Bounds on ground-state correlations in the Hubbard model with exchange on a chain with four-rings and five sites per cell at n = 1

Spin-½ electrons move on an infinite one-dimensional lattice with sites A, B, C, D and E in each cell. Each cell's bonds, with the far end's cell offset in brackets, are of four types:
  α: A–B, A–E
  β: B–C, C–E
  γ: C–D
  δ: C–C(1)
Coordination numbers are 2 for A, B and E, 5 for C, and 1 for D.

  H = Σ_bonds [−t T_ij + J S_i·S_j] + Σ_sites (U/2) q_i²,

with T_ij = Σ_σ (c†_iσ c_jσ + h.c.), q_i = n_i − 1 and S_i the spin at i. Here t = 1, J = −0.4 and U = 5. There is n = 1 electron per site, and e is the ground-state energy per site. What can be proved about ⟨q(A0)²⟩ and ⟨T(C0,C1)⟩ and about other local means, in any ground state averaged over the translations and point symmetries of H? Sites are named by position, so B1 is site B of cell 1.

Bounds and proved ranges are rounded outwards (lower ends down, upper ends up), and a tiny safety margin can shift even round values. Percentages and ratios come from the printed numbers.

Averaging also over spin rotations and the particle–hole symmetry changes none of the means bounded here. The state's expectation values (moments) have the given density, and obey four more kinds of constraint. Minimizing and maximizing a mean over all symmetric moments that do so is a semidefinite program, whose dual certifies the range.

Positivity: ⟨O†O⟩ ≥ 0 for every O on one bond, and for all linear combinations of the following. Operators are taken from windows: those of radius 0 to 3, counted in bonds, around the site B0 hold 1, 3, 7 and 15 sites. The largest supplies c_i; b_i. That of radius 2 supplies S_i; {n_i, n_i²}; c_i c_i; c†_i c_j; c_i c_j; q_i c_j; S_i c_j; c†_i c_j c_j; S_i S_j; S_i c_l; q_i c_l. Here a pair i, j is a bond; l is two bonds from i; b_iσ = (2n_i,−σ − 1)c_iσ. Adjoints and all spin components are included. Positivity is also imposed for all O on the sites A0 B0 C0 and C0 D0 C1. These involve 785 moments and give e ≥ −0.4122.

Energy: a ground state lies below every trial state. Uncorrelated sites, filled at random so as to minimize just the on-site terms, have energy 0. A Hartree–Fock state in a doubled cell (local spins up to 0.46, hardly any net spin) gives e ≤ −0.3375. Matrix-product states of bond dimension 16, 40 and 100 give e ≤ −0.3687, −0.3767 and −0.3774. So the moments' energy is held below −0.3774.

Stationarity: ⟨[H, O]⟩ = 0 for every number-conserving O. A search among O of low degree gave 32 independent equations with no new moments, raising the bound to −0.4085.

Stability: the state is a ground state of H − μN for some chemical potential μ, so ⟨O†[H − μN, O]⟩ ≥ 0. This is imposed for linear combinations of one-site operators from the window of radius 2. Particle–hole symmetry allows μ = 0, so they may add or remove particles. For Hermitian O it is the sum rule ⟨[O, [H, O]]⟩ ≥ 0:
  O = q(A0) gives 2⟨T(A0,B0)⟩ ≥ 0;
  O = Sᶻ(A0) gives 0.5⟨T(A0,B0)⟩ + (8/15)⟨S(A0)·S(B0)⟩ ≥ 0.

The table has the proved ranges as constraints are added, and then as some are weakened again.
constraints | ⟨q(A0)²⟩ | ⟨T(C0,C1)⟩ | seconds
single bonds and energy | 0.000 to 0.977 | −1.946 to 2.000 | 0.1
positivity and energy | 0.053 to 0.326 | 0.228 to 1.132 | 5
+ stationarity | 0.091 to 0.243 | 0.275 to 1.063 | 5
+ stability | 0.091 to 0.241 | 0.275 to 1.063 | 6
all four, with the mean-field ceiling −0.3375 | 0.033 to 0.277 | 0.043 to 1.141 | 5
no energy ceiling | 0.000 to 0.295 | −0.001 to 1.184 | 5
no energy ceiling and no stability | 0.000 to 1.000 | −1.248 to 1.251 | 4
For ⟨q(A0)²⟩, stationarity narrows the range by 44%, and stability then narrows it by 1.3%. With no ceiling it is 2.0 times as wide, and there stability cuts 71% of the range. For ⟨T(C0,C1)⟩, stationarity narrows the range by 13%. With no ceiling it is 1.5 times as wide, and there stability cuts 53% of the range.

With all constraints, the proved ranges are these, beside uncertified values.
mean | bonds apart | proved range | best trial state | mean field
⟨q(A0)²⟩ | 0 | 0.091 to 0.241 | 0.171 | 0.133
⟨q(D0)²⟩ | 0 | 0.015 to 0.164 | 0.113 | 0.076
⟨q(B0)²⟩ | 0 | 0.105 to 0.190 | 0.141 | 0.129
⟨q(C0)²⟩ | 0 | 0.204 to 0.393 | 0.274 | 0.300
⟨T(C0,C1)⟩ | 1 | 0.275 to 1.063 | 0.607 | 0.667
⟨T(A0,B0)⟩ | 1 | 0.475 to 1.027 | 0.882 | 0.700
⟨T(B0,C0)⟩ | 1 | 0.269 to 0.864 | 0.572 | 0.642
⟨T(C0,D0)⟩ | 1 | 0.173 to 1.207 | 0.995 | 0.715
⟨S(C0)·S(C1)⟩ | 1 | −0.311 to 0.125 | −0.096 | −0.142
⟨S(A0)·S(B0)⟩ | 1 | −0.412 to 0.002 | −0.318 | −0.230
⟨S(C0)·S(D0)⟩ | 1 | −0.534 to 0.133 | −0.378 | −0.193
⟨S(B0)·S(C0)⟩ | 1 | −0.293 to 0.119 | −0.094 | −0.175
⟨q(C0) q(C1)⟩ | 1 | −0.163 to 0.047 | −0.038 | −0.056
⟨q(B0) q(C0)⟩ | 1 | −0.079 to −0.002 | −0.038 | −0.052
⟨q(C0) q(D0)⟩ | 1 | −0.113 to 0.001 | −0.080 | −0.064
⟨q(A0) q(B0)⟩ | 1 | −0.099 to −0.033 | −0.072 | −0.061

The sign of the spin correlation is left open for ⟨S(C0)·S(C1)⟩, ⟨S(A0)·S(B0)⟩, ⟨S(C0)·S(D0)⟩ and ⟨S(B0)·S(C0)⟩. The ranges prove, for instance, ⟨q(C0)²⟩ > ⟨q(D0)²⟩ and ⟨q(C0)²⟩ > ⟨q(B0)²⟩. They exclude none of the mean-field values. The energy itself is known to 8.2% of the 0.3774 gained over the uncorrelated sites: −0.4085 ≤ e ≤ −0.3774.